A spin glass with local fields on the Shastry–Sutherland lattice, repeating every 24 sites

The infinite Shastry–Sutherland lattice has sites (1,−2), (−2,−1), (2,1), (−1,2), repeated with periods (6,0) and (0,6), with metric R² = x² + y². Spins σ = ±1 have H = −Σ J σσ′ − Σ η σ, with bonds on the pairs at R² = 8 and those at 10. The couplings have periods (18,0) and (0,12). A cell's sites are a (1,−2), b (7,−2), c (13,−2), d (−2,−1), e (4,−1), f (10,−1), g (2,1), h (8,1), i (14,1), j (−1,2), k (5,2), l (11,2), m (1,4), n (7,4), o (13,4), p (−2,5), q (4,5), r (10,5), s (2,7), t (8,7), u (14,7), v (−1,8), w (5,8), x (11,8). Two letters name a bond, which may cross into the next cell. Unless listed, J = 1 and η = 0.

Sample 1: J = −1 on cd, di, dj, ek, ij, lo, mq, nr; η = −1 on f, i, p; η = 1 on b, d, j, u, x; η = −2 on e; η = 2 on g.
Sample 2: J = −1 on ad, av, cd, cf, cu, dv, ew, gj, gk, hn, mp, ou, pv, qw, tw; η = −1 on c; η = 1 on m, t, w; η = −2 on j; η = 2 on f, u.
Sample 3: J = −1 on ae, be, kn, lr, op, sw; η = −1 on f, u; η = 1 on p, q, t; η = −2 on g; η = 2 on l, w.
Sample 4: J = −1 on ag, io, kq, lr, or, uv; η = −2 on w; η = 2 on e, k, m.

Bound each sample's ground-state energy per cell, E₀, over all configurations of the infinite lattice.

Per cell, E = −S + 2W, where S is the sum of the strengths |J| and |η|, and W is that sum over the broken (positive) terms. A loop with a negative product of J, or a path [a…b] with a negative product of J and its two end fields, must break one of these terms. If such loops and paths are weighted so that those through each term add to at most its strength, their total weight is at most W. Those tried here repeat no letter, paths have at most 6 terms, and loops must close in the infinite lattice.

Sample 1 has S = 72. Its shortest candidates have 3 terms ([be], [bf], [dj], [eg], [fx], [jp], [pu], dij, egk, ilo, lor, mqs, nrt), and the best weights give W ≥ 8. Breaking dj, eg, lo, mq, nr, b, f, p in every cell (a single letter is a field) would pay for these, but gives aekg no break. Allowing up to 4, 5 terms (47, 136 candidates) gives 12, 13.
The certificate puts weight 1 on lor, mqs, nrt, [eg], [jp], adjg, [bwe], beknh, cidvu, ijmpo, [dcxu], [fhkg], [ilfx]. So E₀ ≥ −72 + 2·13 = −46.
Setting σ = +1 on the whole cell breaks cd, di, dj, ek, ij, lo, mq, nr, e, f, i, p, so W = 13 and E₀ = −46. The shortest loops and paths proved 62% of W. A ground state can break terms with spare strength only at zero density, and here these are ae, as, av, bf, bt, cf, gm, hl, kq, nq, ou, pu, pv, qw, rx, sv, sw, tw, tx.

Sample 2 has S = 70. Its shortest candidates have 3 terms ([jm], [tw], adv, asv, bew, btw, cdi, cfx, cux, egk, gjm, hkn, jmp, opu, puv, qsw), and the best weights give W ≥ 10. Breaking av, bw, cd, cx, eg, hk, jm, pu, qs, tw in every cell would pay for these, but gives aews no break. Allowing up to 4, 5, 6 terms (33, 86, 273 candidates) gives 12, 25/2, 13.
The certificate puts weight 1 on adv, bew, cdi, cfx, egk, gjm, hkn, puv, qsw, [tw], orxu, [fhlij], [flopm]. So E₀ ≥ −70 + 2·13 = −44.
Setting σ = −1 only on c, d, i, j, o, p, w breaks av, bw, cd, cx, gk, hn, il, jm, lo, or, pu, sw, w, so W = 13 and E₀ = −44. The shortest loops and paths proved 77% of W. Strength is spare on ae, ag, as, bf, bh, bt, cu, dj, io, jp, kq, lr, mq, ms, nq, nr, nt, rt, sv, tx, c, j, u.

Sample 3 has S = 71. Its shortest candidates have 3 terms ([fl], [pu], aeg, bew, hkn, knq, lor, opu, qsw), and the best weights give W ≥ 7. Breaking ae, be, fl, kn, lo, pu, qs in every cell would pay for these, but gives hlrn no break. Allowing up to 4 terms (32 candidates) gives 10.
The certificate puts weight 1 on aeg, bew, knq, lor, opu, qsw, [fl], [gmq], [gjp], [txu]. So E₀ ≥ −71 + 2·10 = −51.
Setting σ = +1 on the whole cell breaks ae, be, kn, lr, op, sw, f, g, u, so W = 10 and E₀ = −51. The shortest loops and paths proved 70% of W.

Sample 4 has S = 68. Its shortest candidates have 3 terms ([ew], aeg, ilo, knq, puv), and the best weights give W ≥ 5. Breaking ae, ew, il, kn, pu in every cell would pay for these, but gives adjg no break. Allowing up to 4 terms (20 candidates) gives 8.
The certificate puts weight 1 on aeg, ilo, knq, puv, [ew], hlrn, orxu, [ebw]. So E₀ ≥ −68 + 2·8 = −52.
Setting σ = +1 on the whole cell breaks ag, io, kq, lr, or, uv, w, so W = 8 and E₀ = −52. The shortest loops and paths proved 63% of W.

All this took 0.2 s, with the cell's loops and paths already listed.